Stark shift of SF₂ at 300 kV/cm

Treat SF₂ as a rigid rotor with principal axes a, b and c, ignoring nuclear spin. Its calculated dipole (B3LYP/def2-TZVPPD) is 1.09 D along the b axis. With no angular momentum about the field, a state is a function of the field's direction n = (x, y, z) in the frame (a, b, c). In GHz, with its rounded rotational constants, a coupling of 0.5034 per D·kV/cm and L = −i n×∇ on the unit sphere,

H = 26.7 L_x² + 8.96 L_y² + 6.7 L_z² − 165y.

Bound its lowest eigenvalue E, and how well 300 kV/cm orients the dipole. All claims are about this model, not about experiment.

Bounds, including derived ones and any figure marked "at least", are rounded outwards (lower ones down, upper ones up). Gaps and percentages come from the printed bounds.

The field term alone gives E ≥ −165. To use the kinetic energy, take Barta's bound E ≥ min Hψ/ψ with ψ = exp(k·n). The linear part of this local energy is (33.4k_y − 165)y, when k_x = k_z = 0, and the rest is −26.7(n×k)_x² − 8.96(n×k)_y² − 6.7(n×k)_z². Cancelling the linear part, with k ≈ (0, 4.94, 0), proves E ≥ −652, worse than before. The better choice k = (0, 1.6, 0) has

Hψ/ψ ≈ −111.56y − 17.15x² − 68.35z².

Add 68.4(x² + y² + z² − 1), which is zero, and complete the squares:

51.25x² + 68.4(y − 0.8155)² + 0.048z² − 113.89.

Done in exact fractions, this gives E ≥ −113.9.

From above, k = (0, 2.2, 0) has |⟨n⟩| = coth 2|k| − 1/(2|k|) = 0.77303, with |k| = 2.2000, and energy (0.77303/2.2000)(16.7·2.2² − 165·2.2). Hence E ≤ −99.1.

For a convergent ladder, keep the spherical harmonics up to J, and within the rest replace the field term by its minimum, −165. That lowers H and leaves only shell J + 1 coupled; higher shells lie above 6.7(J + 2)(J + 3) − 165. At J = 0 the coupled levels solve E = −165²/[3(−131.6 − E)], the rest of shell 1 lies at −149.3 and −129.3, and the bound is the least of all these.

J | lower | Ritz (upper) | gap/|E| | time
0 | −182 | 0 | 180% | 5 ms
1 | −149 | −80 | 68% | 6 ms
2 | −114 | −97 | 17% | 6 ms
3 | −101.8 | −100.6 | 1.2% | 7 ms
4 | −101.061 | −101.010 | 0.050% | 7 ms
5 | −101.0372 | −101.0353 | 0.0019% | 9 ms
6 | −101.03649 | −101.03643 | 5.9×10⁻⁵% | 10 ms
7 | −101.03647 | −101.03646 | 9.9×10⁻⁶% | 10 ms

So the exponentials miss E by 13% from below and 1.9% from above, and the ladder passes them at J = 3 and J = 3. Second-order perturbation theory, −(165²/33.4)/3 = −272, is too low by at least 170. Harmonic libration about the field, with quanta 47.02 and 93.87, gives half their sum less 165, or −94.6, too high by at least 6.4.

E is concave in the field, and its slope against the relative field is −165⟨cos⟩, for the angle between dipole and field. At 297 and 303 kV/cm it is at least −99.7427 and −102.3321, against at most −101.0364 midway. So (−99.7427 + 101.0364)/0.01 ≤ 165⟨cos⟩ ≤ (−101.0364 + 102.3321)/0.01, and for SF₂ ⟨cos⟩ lies in [0.7840, 0.7853]. The next eigenvalue of this H, 15.66 above E without a field, lies in [−55.48890, −55.48887] by the last row's matrices, which is 45.5475 to 45.5476 above it.

Gaps and ratios use the printed bounds unless stated. Intermediate decimals and uncertified values are each rounded from full precision. The comparisons with E use the table's best bounds, which are tighter than the worked exponentials'.